How many s, p and d electrons does Gd⁵⁵⁺ have?

Gd⁵⁵⁺ (fluorine-like gadolinium) has 9 electrons and a fixed nucleus, with H = Σᵢ(−½∇ᵢ² − 64/rᵢ) + W (continuum, nonrelativistic, atomic units), where W sums 1/rᵢⱼ over 36 pairs. Let n count the electrons with orbital angular momentum l. Bound ⟨n⟩ in an exact ground state, of energy E.

Bounds are rounded outwards (lower ones down, upper ones up). The gap and percentages come from the printed numbers.

The Hartree–Fock determinant 1s² 2s² 2p⁵ ²P° gives E ≤ −7234.6. So for any number t, a lower bound L on H + tn gives, in the ground state, t⟨n⟩ ≥ L − E ≥ L + 7234.6. Smearing the 9 electrons to Gaussians of width s lowers their repulsion, and their difference from a screening charge (charges q shaped like exp(−r²/a²)) has a positive Coulomb energy. Dropping that square gives Onsager's inequality W ≥ Σᵢu(rᵢ) − D, with u(r) = maxₛ[Σq erf(r/√(a² + s²))/r − 1/(√(2π)s)] and D = ΣΣqq′/√(π(a² + a′²)). That leaves independent electrons, whose lowest levels we add up. At t = 0, (q, a) = (1.37, 0.022), (2.76, 0.052), (4.82, 0.099) gives D ≤ 469.38 (the unrounded sum of self-energies near 34.0, 58.4, 93.6 and cross terms near 75.6, 73.5, 134). At a few radii, with one term for each Gaussian and the smeared electron's self-energy last, adding the terms as rounded:

r | best s | u(r) | screened charge 64 − ru
0.01 | 0.016 | 54 + 57 + 54 − 25 = 140 | 62.6
0.02 | 0.019 | 46 + 54 + 53 − 21 = 132 | 61.4
0.05 | 0.029 | 26.0 + 42.2 + 48.9 − 13.8 = 103.3 | 58.8
0.1 | 0.049 | 13.6 + 26.3 + 38.5 − 8.1 = 70.3 | 57.0
0.2 | 0.10 | 6.8 + 13.6 + 23.0 − 4.0 = 39.4 | 56.1

Lower bounds on the filled levels of −½∇² − 64/r + u are 1s² −1919.93, 2s² −435.48, 2p⁵ −426.75, so E ≥ −6844.57 − 469.38 ≥ −7314.0. That gap, 79.4 or 1.1% of the upper bound's size, gets divided by t, so t can't be small, while a large t distorts the atom.

The term tn shifts every level of one l by t, so t > 0 bounds the count from below and t < 0 from above. Each time the screening is refitted and the levels are refilled. An l that the determinant leaves empty is only lowered. The table has the best t of a round series, and, if that gives information, a smaller and a larger one.

l | t | L | count
s | 100 | −7005.2 | ≥ 2.29
s | 200 | −6705.2 | ≥ 2.64
s | 500 | −6051.5 | ≥ 2.36
s | −100 | −7714.0 | ≤ 4.80
s | −200 | −8114.0 | ≤ 4.40
s | −500 | −10257.9 | ≤ 6.05
p | 100 | −6814.0 | ≥ 4.20
p | 200 | −6314.0 | ≥ 4.60
p | 500 | −6046.2 | ≥ 2.37
p | −100 | −7905.2 | ≤ 6.71
p | −200 | −8505.2 | ≤ 6.36
p | −500 | −10551.5 | ≤ 6.64
d | −100 | −7314.0 | ≤ 0.80
d | −200 | −7314.0 | ≤ 0.40
d | −500 | −8996.1 | ≤ 3.53

With the s levels lowered by 200, (q, a) = (1.37, 0.022), (2.76, 0.052), (4.82, 0.099) gives D ≤ 469.38 and, per electron, the lower bounds 1s² −2119.93, 2s² −635.48, 2p⁵ −426.75, so H + tn ≥ −7644.57 − 469.38 ≥ −8114.0. The filling is that of t = 0. Hence the s count is ≤ (−8114.0 + 7234.6)/(−200) ≤ 4.40.

With the p levels lowered by 200, (q, a) = (1.31, 0.022), (3, 0.051), (4.65, 0.098) gives D ≤ 480.30 and, per electron, the lower bounds 1s² −1917.83, 2p⁶ −625.74, 2s −434.72, so H + tn ≥ −8024.82 − 480.30 ≥ −8505.2. Compared with t = 0, the filling has 1 more in 2p, with 1 fewer in 2s. Hence the p count is ≤ (−8505.2 + 7234.6)/(−200) ≤ 6.36.

With the d levels lowered by 200, (q, a) = (1.37, 0.022), (2.76, 0.052), (4.82, 0.099) gives D ≤ 469.38 and, per electron, the lower bounds 1s² −1919.93, 2s² −435.48, 2p⁵ −426.75, so H + tn ≥ −6844.57 − 469.38 ≥ −7314.0. The filling is that of t = 0. Hence the d count is ≤ (−7314.0 + 7234.6)/(−200) ≤ 0.40.

Taking the best rows, and that each count lies between 0 and 9:

l | determinant | certified
s | 2 + 2 | 2.64 to 4.40
p | 5 | 4.60 to 6.36
d | 0 | 0.00 to 0.40

The lower bounds account for 7.24 of the 9 electrons, or 80%. The table shows a positive mean count for s and p, and leaves that open for d.